Stability against breakup of a biexciton with hole masses 5 and 1 and electron masses 5 and 1 in a plane

Four point charges move in a continuous plane, with H = Σ pᵢ²/2mᵢ + Σᵢ<ⱼ qᵢqⱼ/rᵢⱼ and ħ = 1. Particles 1 to 4 have charges +1, −1, +1, −1 and masses 5, 5, 1, 1. E is the bottom of the spectrum, at zero total momentum. Labels such as 12 name groups of particles. Is there a bound state, and by how much?

All bounds are rounded outwards (lower ones down, upper ones up), with T and the required −V rounded up. Percentages come from the printed numbers and, except the first trial function's, are rounded down.

By the HVZ theorem the continuum starts at the lowest breakup into two fragments. A trial energy proves binding only against lower bounds on those. A fragment with no attraction counts as 0, and a pair with attraction −g/r and ν = 1/mᵢ + 1/mⱼ has −2g²/ν. Triples are bounded below by a verified local energy (Barta) or by their pairs. Upper bounds come from Gaussians or from their own breakups. Rounded outwards:
12: g = 1, ν = 0.4, energy −5
14, 23: g = 1, ν = 1.2, energy [−1.6667, −1.6666]
34: g = 1, ν = 2, energy −1
123, 124: [−5.0075, −5.0000], not shown to be below its pair 12
134, 234: [−1.6883, −1.6782], at least 0.68% below its pair 14

The breakups, up to symmetry, are:
fragments | their charges | energy
12 + 34 | 0, 0 | −6
123 + 4 | +1, −1 | [−5.0075, −5.0000]
14 + 23 | 0, 0 | [−3.3334, −3.3332]
134 + 2 | +1, −1 | [−1.6883, −1.6782]
13 + 24 | +2, −2 | 0
The lowest is 12 + 34.

A first trial function is exp(−Σ aᵢⱼrᵢⱼ²), with a₁₂ = 9.8, a₁₄ = a₂₃ = 0.0073, a₃₄ = 0.39 and the rest zero. Its kinetic energy is Σaν ≈ (9.8 × 0.4 + 2 × 0.0073 × 1.2 + 0.39 × 2) ≈ 4.72. Each ⟨1/r⟩ is √(2π/Ω), where Ω is the pair's resistance in a network of conductances aᵢⱼ: Ω₁₂ = 0.1020, Ω₁₃ = Ω₂₄ = 69.15, Ω₁₄ = Ω₂₃ = 69.15, Ω₃₄ = 2.540. The potential energy is −7.849 + 2 × 0.3014 − 2 × 0.3014 − 1.573 ≈ −9.42. The total, about −4.70, is 22% short of −6.0000.

Sums of such Gaussians, symmetrized and with every aᵢⱼ locally optimized as a random search adds terms, under a growing cap on their widths, give in ball arithmetic the upper bounds U. Margins are relative, and rounded down.
Gaussians | U | margin below −6.0000 | seconds
1 | −4.70 | −21.7% | 0.08
3 | −5.68 | −5.34% | 0.3
8 | −5.96 | −0.667% | 0.9
20 | −5.9970 | −0.0500% | 2.1
60 | −6.0028 | 0.0466% | 4.7
200 | −6.0042 | 0.0700% | 16

U first passes −6.0000 with 60 Gaussians. The system is bound, by at least 0.00420. A separate splitting of H into triples gives E ≥ −6.316, so the binding energy is at most 0.316.

In the last trial state (⟨1/r⟩ is rounded so as to raise the energy, and ⟨r⟩ is uncertified):
pairs | qᵢqⱼ | ⟨1/r⟩ | ⟨r⟩ | ⟨r⟩ of the pair alone
12 | −1 | 9.9551 | 0.202 | 0.200
13, 24 | +1 | 0.45342 | 5.24 | –
14, 23 | −1 | 0.48086 | 5.24 | 0.600
34 | −1 | 1.9984 | 0.999 | 1.00
Its potential energy is thus V ≤ −12.008, and its kinetic energy is found to be T ≤ 12.424/m₁ + 12.424/m₂ + 0.51736/m₃ + 0.51736/m₄. For other masses the same state, best dilated, gives E ≤ −V²/(4T). That proves binding if it's below each breakup whose fragments don't have opposite charges, since a 1/r tail binds any that do. For example:
change | T | E ≤ | those breakups ≥ | verdict
m₁ × 0.5 | 8.4892 | −4.246 | −4.334 (12 + 34) | undecided
m₁ × 0.9 | 6.2805 | −5.739 | −5.737 (12 + 34) | bound
m₁ × 1.1 | 5.7785 | −6.238 | −6.239 (12 + 34) | undecided
m₁ × 2 | 4.7620 | −7.569 | −7.667 (12 + 34) | undecided
m₃ × 0.5 | 6.5217 | −5.527 | −5.667 (12 + 34) | undecided
m₃ × 0.9 | 6.0619 | −5.946 | −5.948 (12 + 34) | undecided
m₃ × 1.1 | 5.9573 | −6.051 | −6.048 (12 + 34) | bound
m₃ × 2 | 5.7457 | −6.273 | −6.334 (12 + 34) | undecided
At the original masses it's enough that −V ≥ 12.005 > √(4 × 6.0044 × 6.0000). The repulsions add up to at most 0.9069 and can only raise thresholds, so they could all be 0.33% stronger.